Critical couplings of the well 1/(e^r + 1), from Birman–Schwinger traces

In the continuum in three dimensions, H = −∇² − g v(r) (ħ = 1, mass ½), with v(r) = 1/(e^r + 1). Bound states with ℓ = 0 appear at couplings g₁ < g₂ < …. Bound the first two from the sums Tₙ = Σⱼ gⱼ⁻ⁿ, then repeat for ℓ = 1 and for ℓ = 2.

Bounds are rounded outwards (lower ones down, upper ones up). Percentages come from the printed numbers.

At zero energy the radial function is f, with f″ + 2f′/r = −g v f and f(0) = 1. It decays when the Jost function D(g) = f(∞) vanishes. Expanding f = Σ(−g)ⁿfₙ gives f₀ = 1 and fₙ₊₁(r) = ∫₀^r s v(s) [1 − s/r] fₙ(s) ds, and these nested integrals were enclosed with piecewise Taylor polynomials in 0.3 s. With D = Σ(−g)ⁿdₙ:

d₁ = ∫ r v dr ≈ 0.8224670
d₂ ≈ 0.1626547, d₃ ≈ 0.01416490, d₄ ≈ 0.0006913695, d₅ ≈ 0.00002155811

Decimals are shown rounded, and later steps use unrounded values. D is the determinant Π(1 − g/gⱼ) of a positive kernel, so T₁ = d₁, T₂ = d₁T₁ − 2d₂, and so on by Newton's identities:

T₂ ≈ 0.6764520 − 0.3253093 ≈ 0.3511427
T₃ ≈ 0.2888033 − 0.1337781 + 0.04249469 ≈ 0.1975199
T₄ ≈ 0.1624536 − 0.05711500 + 0.01165016 − 0.002765478 ≈ 0.1142233
T₅ ≈ 0.06633041

Positivity means Tₙ^(−1/n) < g₁ < Tₙ₋₁/Tₙ. By Bonferroni's inequalities, the first zero of D cut off at order n is a lower bound for odd n and an upper one for even n. A validated node count gives 1.7205729 < g₁ < 1.7205730, and brackets give each printed bound's relative error, from the middle of that interval.

n | Tₙ^(−1/n) | Tₙ₋₁/Tₙ | zero at order n
1 | 1.21 (30%) | none | 1.21 (30%)
2 | 1.687 (2.0%) | 2.35 (37%) | 2.04 (19%)
3 | 1.7171 (0.20%) | 1.778 (3.3%) | 1.705 (0.91%)
4 | 1.72013 (0.026%) | 1.7293 (0.51%) | 1.72141 (0.049%)
5 | 1.720511 (0.0036%) | 1.7221 (0.089%) | 1.720541 (0.0019%)

Four traces also define a 2×2 Ritz problem, (T₁ − gT₂)(T₃ − gT₄) = (T₂ − gT₃)², or g² − 22.46299g + 35.76980 = 0. Its roots G₁ ≈ 1.72483 and G₂ ≈ 20.738 give g₁ ≤ 1.7249, 2.0 times closer than T₃/T₄, and g₂ ≤ 20.8. Taking G₂⁻⁴ ≈ 5.41×10⁻⁶ out of T₄ raises that trace's bound from 1.720130 to g₁ ≥ 1.720150, which removes 4.5% of its error. Taking G₁⁻² ≈ 0.33613 out of T₂ gives g₂ ≥ 8.16, which is 16% below the node count's g₂ ≈ 9.6742.

For ℓ = 1, the kernel is [1 − (s/r)³]/3:
d₁ = ∫ r v dr/3 ≈ 0.2741557
d₂ ≈ 0.02843421, d₃ ≈ 0.001572955, d₄ ≈ 0.00005423952
T₂ ≈ 0.07516134 − 0.05686842 ≈ 0.01829292
T₃ ≈ 0.0050151073 − 0.0077953998 + 0.0047188652 ≈ 0.001938573
T₄ ≈ 0.00053147070 − 0.00052014465 + 0.00043123456 − 0.00021695807 ≈ 0.0002256025
Then g² − 71.53857g + 533.6367 = 0, so 8.160 ≤ g₁ ≤ 8.46 and, from T₂, 15.2 ≤ g₂ ≤ 63.1.

For ℓ = 2, the kernel is [1 − (s/r)⁵]/5:
d₁ = ∫ r v dr/5 ≈ 0.1644934
d₂ ≈ 0.01143468, d₃ ≈ 0.0004569697, d₄ ≈ 0.00001200729
T₂ ≈ 0.027058081 − 0.022869362 ≈ 0.004188719
T₃ ≈ 0.0006890166 − 0.0018809296 + 0.0013709091 ≈ 0.0001789961
T₄ ≈ 0.00002944368 − 0.00004789666 + 0.00007516850 − 0.00004802917 ≈ 8.686350×10⁻⁶
Then g² − 156.2879g + 2738.343 = 0, so 18.42 ≤ g₁ ≤ 20.2 and, from T₃, 26.1 ≤ g₂ ≤ 137.

In these two cases node counts give g₁ ≈ 8.2135 and 18.814, and g₂ ≈ 20.756 and 35.931, so g₂/g₁ goes from 5.62 to 2.53 and 1.91. Bargmann's 1/T₁ now falls short of g₁ by 56% and 68%, and T₂^(−1/2) by 10% and 18%. These intervals don't order the second ℓ = 0 level and the first ℓ = 2 level, which the node count puts at g ≈ 9.6742 and 18.814.